Masses 1, 1, 2, 2 and 4 with charges 2, 2, 1, 1 and 2 in a 2D trap, at coupling 0.2

In the 2D continuum (ħ = 1), with no exchange symmetry imposed,
H = p₁²/2 + p₂²/2 + p₃²/4 + p₄²/4 + p₅²/8 + r₁² + r₂² + r₃²/2 + r₄²/2 + r₅² + 0.8/r₁₂ + 0.4/r₁₃ + 0.4/r₁₄ + 0.8/r₁₅ + 0.4/r₂₃ + 0.4/r₂₄ + 0.8/r₂₅ + 0.2/r₃₄ + 0.4/r₃₅ + 0.4/r₄₅.
Bound the lowest energy E.

Final and intermediate bounds are rounded outwards (lower ones down, upper ones up), with their coefficients rounded in the safe direction. Gaps come from the printed bounds.

1. No repulsion. Dropping the positive repulsion leaves independent oscillators, so E ≥ (√2 + √2 + √2/2 + √2/2 + √2/2) ≥ 4.949.

2. Tangents. By convexity in r², g/r ≥ 3g/(2d) − gr²/(2d³):
d = 1.5: 0.8/r₁₂ ≥ 0.8 − 0.238r₁₂²/2
d = 1.5: 0.4/r₁₃ ≥ 0.4 − 0.119r₁₃²/2
d = 1.5: 0.4/r₁₄ ≥ 0.4 − 0.119r₁₄²/2
d = 1.3: 0.8/r₁₅ ≥ 0.9230 − 0.365r₁₅²/2
d = 1.5: 0.4/r₂₃ ≥ 0.4 − 0.119r₂₃²/2
d = 1.5: 0.4/r₂₄ ≥ 0.4 − 0.119r₂₄²/2
d = 1.3: 0.8/r₂₅ ≥ 0.9230 − 0.365r₂₅²/2
d = 1.5: 0.2/r₃₄ ≥ 0.2 − 0.060r₃₄²/2
d = 1.3: 0.4/r₃₅ ≥ 0.4615 − 0.183r₃₅²/2
d = 1.3: 0.4/r₄₅ ≥ 0.4615 − 0.183r₄₅²/2
The potential is then at least 5.369 + Σ Kᵢⱼrᵢ·rⱼ/2, with K = [1.159, 0.238, 0.119, 0.119, 0.365; 0.238, 1.159, 0.119, 0.119, 0.365; 0.119, 0.119, 0.519, 0.06, 0.183; 0.119, 0.119, 0.06, 0.519, 0.183; 0.365, 0.365, 0.183, 0.183, 0.904].

3. A sum of squares. For symmetric B and the mass matrix M, Σ ‖(∇ⱼ + (Br)ⱼ)ψ‖²/(2mⱼ) ≥ 0 says that the kinetic energy plus r·BM⁻¹Br/2 is at least Σ Bᵢᵢ/mᵢ. B = [1.05, 0.1, 0.07, 0.07, 0.22; 0.1, 1.05, 0.07, 0.07, 0.22; 0.07, 0.07, 0.98, 0.05, 0.16; 0.07, 0.07, 0.05, 0.98, 0.16; 0.22, 0.22, 0.16, 0.16, 1.74] leaves
K − BM⁻¹B = [0.0295, 0.011, −0.00635, −0.00635, 0.0051; 0.011, 0.0295, −0.00635, −0.00635, 0.0051; −0.00635, −0.00635, 0.02135, −0.0052, 0.0002; −0.00635, −0.00635, −0.0052, 0.02135, 0.0002; 0.0051, 0.0051, 0.0002, 0.0002, 0.0247],
which is diagonally dominant, hence nonnegative. Dropping it, E ≥ 5.369 + (1.05 + 1.05 + 0.98/2 + 0.98/2 + 1.74/4) = 8.884.

4. A Gaussian trial state. In exp(−r·Cr/20), ⟨pᵢ²⟩ = Cᵢᵢ/10, and each Cartesian component has the covariance 5C⁻¹. A component of rᵢⱼ has the variance σ² = 5(C⁻¹ᵢᵢ + C⁻¹ⱼⱼ − 2C⁻¹ᵢⱼ), and ⟨1/rᵢⱼ⟩ = √(π/2)/σ. Take C = [9, 2, 1, 1, 3; 2, 9, 1, 1, 3; 1, 1, 8, 1, 2; 1, 1, 1, 8, 2; 3, 3, 2, 2, 15], whose leading minors are 9, 77, 602, 4655, 59927, with C⁻¹ = [7392, −1169, −441, −441, −1127; −1169, 7392, −441, −441, −1127; −441, −441, 7882, −679, −784; −441, −441, −679, 7882, −784; −1127, −1127, −784, −784, 4655]/59927.
Kinetic energy: 0.05(9 + 9 + 8/2 + 8/2 + 15/4) = 1.4875
Trap: 5(2·7392 + 2·7392 + 7882 + 7882 + 2·4655)/59927 ≤ 4.5591
Repulsion: √(5992.7π)·(0.8/√17122 + 0.4/√16156 + 0.4/√16156 + 0.8/√14301 + 0.4/√16156 + 0.4/√16156 + 0.8/√14301 + 0.2/√17122 + 0.4/√14105 + 0.4/√14105) ≤ 5.5359
So E ≤ 1.4875 + 4.5591 + 5.5359 ≤ 11.583.

Result: 8.884 ≤ E ≤ 11.583. The gap is 40.7% of the trial energy's rise above step 1, 6.634.

Second case. With no exchange symmetry imposed,
H = p₁²/2 + p₂²/2 + p₃²/4 + p₄²/4 + p₅²/8 + r₁² + r₂² + r₃²/2 + r₄²/2 + r₅² + 2/r₁₂ + 1/r₁₃ + 1/r₁₄ + 2/r₁₅ + 1/r₂₃ + 1/r₂₄ + 2/r₂₅ + 0.5/r₃₄ + 1/r₃₅ + 1/r₄₅.

1. No repulsion. Dropping the positive repulsion leaves independent oscillators, so E ≥ (√2 + √2 + √2/2 + √2/2 + √2/2) ≥ 4.94.

2. Tangents. By convexity in r², g/r ≥ 3g/(2d) − gr²/(2d³):
d = 1.7: 2/r₁₂ ≥ 1.764 − 0.408r₁₂²/2
d = 1.7: 1/r₁₃ ≥ 0.882 − 0.204r₁₃²/2
d = 1.7: 1/r₁₄ ≥ 0.882 − 0.204r₁₄²/2
d = 1.6: 2/r₁₅ ≥ 1.875 − 0.489r₁₅²/2
d = 1.7: 1/r₂₃ ≥ 0.882 − 0.204r₂₃²/2
d = 1.7: 1/r₂₄ ≥ 0.882 − 0.204r₂₄²/2
d = 1.6: 2/r₂₅ ≥ 1.875 − 0.489r₂₅²/2
d = 2: 0.5/r₃₄ ≥ 0.375 − 0.063r₃₄²/2
d = 1.6: 1/r₃₅ ≥ 0.937 − 0.245r₃₅²/2
d = 1.65: 1/r₄₅ ≥ 0.909 − 0.223r₄₅²/2
The potential is then at least 11.263 + Σ Kᵢⱼrᵢ·rⱼ/2, with K = [0.695, 0.408, 0.204, 0.204, 0.489; 0.408, 0.695, 0.204, 0.204, 0.489; 0.204, 0.204, 0.284, 0.063, 0.245; 0.204, 0.204, 0.063, 0.306, 0.223; 0.489, 0.489, 0.245, 0.223, 0.554].

3. A sum of squares. B = [0.75, 0.24, 0.14, 0.14, 0.38; 0.24, 0.75, 0.14, 0.14, 0.38; 0.14, 0.14, 0.64, 0.02, 0.26; 0.14, 0.14, 0.02, 0.68, 0.21; 0.38, 0.38, 0.26, 0.21, 0.86] leaves
K − BM⁻¹B = [0.0192, −0.0077, −0.0055, −0.00355, −0.0018; −0.0077, 0.0192, −0.0055, −0.00355, −0.0018; −0.0055, −0.0055, 0.0229, −0.00305, −0.0026; −0.00355, −0.00355, −0.00305, 0.024375, −0.00255; −0.0018, −0.0018, −0.0026, −0.00255, 0.02445],
which is diagonally dominant, hence nonnegative. Dropping it, E ≥ 11.263 + (0.75 + 0.75 + 0.64/2 + 0.68/2 + 0.86/4) ≥ 13.63.

4. A Gaussian trial state. Take C = [7, 3, 1, 1, 4; 3, 7, 1, 1, 4; 1, 1, 6, 1, 2; 1, 1, 1, 6, 2; 4, 4, 2, 2, 11], whose leading minors are 7, 40, 232, 1320, 9720, with C⁻¹ = [1905, −525, −60, −60, −480; −525, 1905, −60, −60, −480; −60, −60, 1752, −192, −240; −60, −60, −192, 1752, −240; −480, −480, −240, −240, 1320]/9720.
Kinetic energy: 0.05(7 + 7 + 6/2 + 6/2 + 11/4) ≤ 1.138
Trap: 5(2·1905 + 2·1905 + 1752 + 1752 + 2·1320)/9720 ≤ 7.081
Repulsion: √(972π)·(2/√4860 + 1/√3777 + 1/√3777 + 2/√4185 + 1/√3777 + 1/√3777 + 2/√4185 + 0.5/√3888 + 1/√3552 + 1/√3552) ≤ 10.897
So E ≤ 1.138 + 7.081 + 10.897 ≤ 19.12.

Result: 13.63 ≤ E ≤ 19.12. The gap is 38.7% of the trial energy's rise above step 1, 14.18.